A particle in a polyiamond of 34 triangles

·· ▼A ▲B ▼C ▲D ▼E ▲F ·· ··
▼G ▲H ▼I ▲J ▼K ▲L ▼M ▲N ··
▲O ▼P ▲Q ▼R ▲S ▼T ▲U ▼V ▲W
▼X ▲Y ▼Z ▲a ▼b ▲c ▼d ▲e ··
·· ·· ▲f ▼g ·· ▼h ·· ·· ··

These equilateral triangles of side 1 are joined along their common edges. Bound the lowest eigenvalue λ₁ of the continuum −∇² with hard walls. How much must be known about the higher levels?

Bounds are rounded outwards (lower ones down, upper ones up), and the tabulated levels μ are rounded down and Ritz values up. Gaps come from the printed bounds.

The area is 17√3/2, so Faber–Krahn gives λ₁ ≥ 1.234. Along the three lattice directions, chord lengths ℓ are at most (5, 5, 5) in S; (5, 5, 4) in R, T and b; (5, 4, 4) in I, J, L, P, Q and a. Each chord costs at least π²/ℓ², |∇ψ|² is 2/3 of the three squared derivatives' sum, and no triangle, listed or not, has a smaller Σ1/ℓ² than the first, so λ₁ ≥ (2π²/3)(1/25 + 1/25 + 1/25) ≥ 0.7895.

Crouzeix–Raviart functions are linear on each triangle and match only at edge midpoints. Their lowest level μ obeys μu = 16u − 4s, where s sums u over the other edges of an edge's two triangles. By Collatz–Wielandt, the largest s/u for any positive u on the 41 inner edges bounds μ from below:

edge | u | s | s/u ≤
AB | 22 | 29 + 50 = 79 | 3.591
BC | 29 | 22 + 50 + 33 = 105 | 3.621
BI | 50 | 22 + 29 + 56 + 77 = 184 | 3.680
CD | 33 | 29 + 31 + 62 = 122 | 3.697
DE | 31 | 33 + 62 + 17 = 112 | 3.613
DK | 62 | 33 + 31 + 85 + 79 = 228 | 3.678
EF | 17 | 31 + 30 = 61 | 3.589
FM | 30 | 17 + 61 + 33 = 111 | 3.700
GH | 29 | 56 + 50 = 106 | 3.656
HI | 56 | 50 + 29 + 50 + 77 = 206 | 3.679
HP | 50 | 29 + 56 + 35 + 65 = 185 | 3.700
IJ | 77 | 50 + 56 + 85 + 94 = 285 | 3.702
JK | 85 | 62 + 77 + 94 + 79 = 312 | 3.671
JR | 94 | 77 + 85 + 87 + 97 = 346 | 3.681
KL | 79 | 62 + 85 + 61 + 83 = 291 | 3.684
LM | 61 | 30 + 79 + 83 + 33 = 225 | 3.689
LT | 83 | 79 + 61 + 92 + 75 = 307 | 3.699
MN | 33 | 30 + 61 + 28 = 119 | 3.607
NV | 28 | 33 + 48 + 21 = 102 | 3.643
OP | 35 | 50 + 14 + 65 = 129 | 3.686
OX | 14 | 35 + 14 = 49 | 3.500
PQ | 65 | 50 + 35 + 87 + 66 = 238 | 3.662
QR | 87 | 94 + 65 + 66 + 97 = 322 | 3.702
QZ | 66 | 65 + 87 + 37 + 55 = 244 | 3.697
RS | 97 | 94 + 87 + 92 + 85 = 358 | 3.691
ST | 92 | 83 + 97 + 85 + 75 = 340 | 3.696
Sb | 85 | 97 + 92 + 64 + 61 = 314 | 3.695
TU | 75 | 83 + 92 + 48 + 53 = 276 | 3.680
UV | 48 | 28 + 75 + 53 + 21 = 177 | 3.688
Ud | 53 | 75 + 48 + 46 + 27 = 196 | 3.699
VW | 21 | 28 + 48 = 76 | 3.620
XY | 14 | 14 + 37 = 51 | 3.643
YZ | 37 | 66 + 14 + 55 = 135 | 3.649
Za | 55 | 66 + 37 + 64 + 35 = 202 | 3.673
ab | 64 | 85 + 55 + 35 + 61 = 236 | 3.688
ag | 35 | 55 + 64 + 10 = 129 | 3.686
bc | 61 | 85 + 64 + 46 + 29 = 224 | 3.673
cd | 46 | 53 + 61 + 29 + 27 = 170 | 3.696
ch | 29 | 61 + 46 = 107 | 3.690
de | 27 | 53 + 46 = 99 | 3.667
fg | 10 | 35 | 3.500

So μ ≥ 16 − 4×285/77 = 92/77, from IJ. Liu's bound 1/λ₁ ≤ 1/μ + (0.1893h)² allows for what such functions miss on triangles of side h. With h = 1 it gives λ₁ ≥ 1.145. From above, take a continuous piecewise linear ψ with these values on the lattice with h = 1/2, where dots lie on the wall:

     ·   ·   ·   ·   ·   ·   ·
       ·   3   5   7   7   4   ·
 ·   ·   ·   8  12  13  11   6   ·
   ·   3   9  15  18  17  13   7   ·
     ·   8  15  19  20  17  12   5   ·
   ·   6  12  17  19  18  14   8   2   ·
 ·   3   8  12  15  15  13   8   ·   ·   ·
   ·   3   6   8   9   9   6   3   ·
     ·   ·   ·   3   ·   3   ·   ·   ·
           ·   1   ·   ·   ·
         ·   ·   ·       ·

With Σψ² = 5989 and Σψψ′ = 16257 over neighbouring pairs, λ₁ ≤ 32(17967 − 16257)/(17967 + 16257) ≤ 1.599. On finer meshes, the same two methods give:

h | edges | μ | lower | upper | gap/upper | time
1/2 | 184 | 1.3945 | 1.377 | 1.589 | 13% | 10 ms
1/4 | 776 | 1.4448 | 1.440 | 1.519 | 5.2% | 20 ms
1/8 | 3184 | 1.4648 | 1.463 | 1.495 | 2.1% | 60 ms
1/16 | 12896 | 1.473 | 1.472 | 1.486 | 0.94% | 0.9 s (also bounding λ₂ to λ₅)

The finest mesh also proves λ₂ ≥ ρ = 3.51. For a normalized trial state u of energy Λ < ρ and a field σ with div σ = −Λu, let η² = ∫|σ − ∇u|². Lehmann–Goerisch gives 1/λ₁ ≤ 1/Λ + ρη²/(Λ²(ρ − Λ)).

degree | triangles | η² | lower | upper Λ | gap/upper | time
2 | 136 | 0.0233 | 1.455 | 1.4953 | 2.7% | 20 ms
4 | 136 | 0.0061 | 1.472 | 1.483 | 0.74% | 30 ms
2 | 264, graded | 0.0031 | 1.4763 | 1.4817 | 0.36% | 20 ms
4 | 392, graded | 2.82×10⁻⁵ | 1.478920 | 1.4789696 | 0.0034% | 70 ms

Keep degree 4 without grading, whose lowest Ritz values are 1.4827, 3.534, 3.896 and 6.259. With n states, ρ must bound level n + 1 and exceed the n-th of these.

n | source of ρ | ρ | λ₁ ≥ | gap/1.4827
1 | two equal discs (Krahn–Szegő) | 2.46 | 1.467 | 1.1%
1 | h = 1/2 | 3.24 | 1.471 | 0.79%
1 | h = 1/4 | 3.43 | 1.472 | 0.72%
1 | h = 1/16 | 3.51 | 1.472 | 0.72%
2 | h = 1/16 | 3.86 | 1.4729 | 0.66%
4 | h = 1/16 | 6.72 | 1.4749 | 0.53%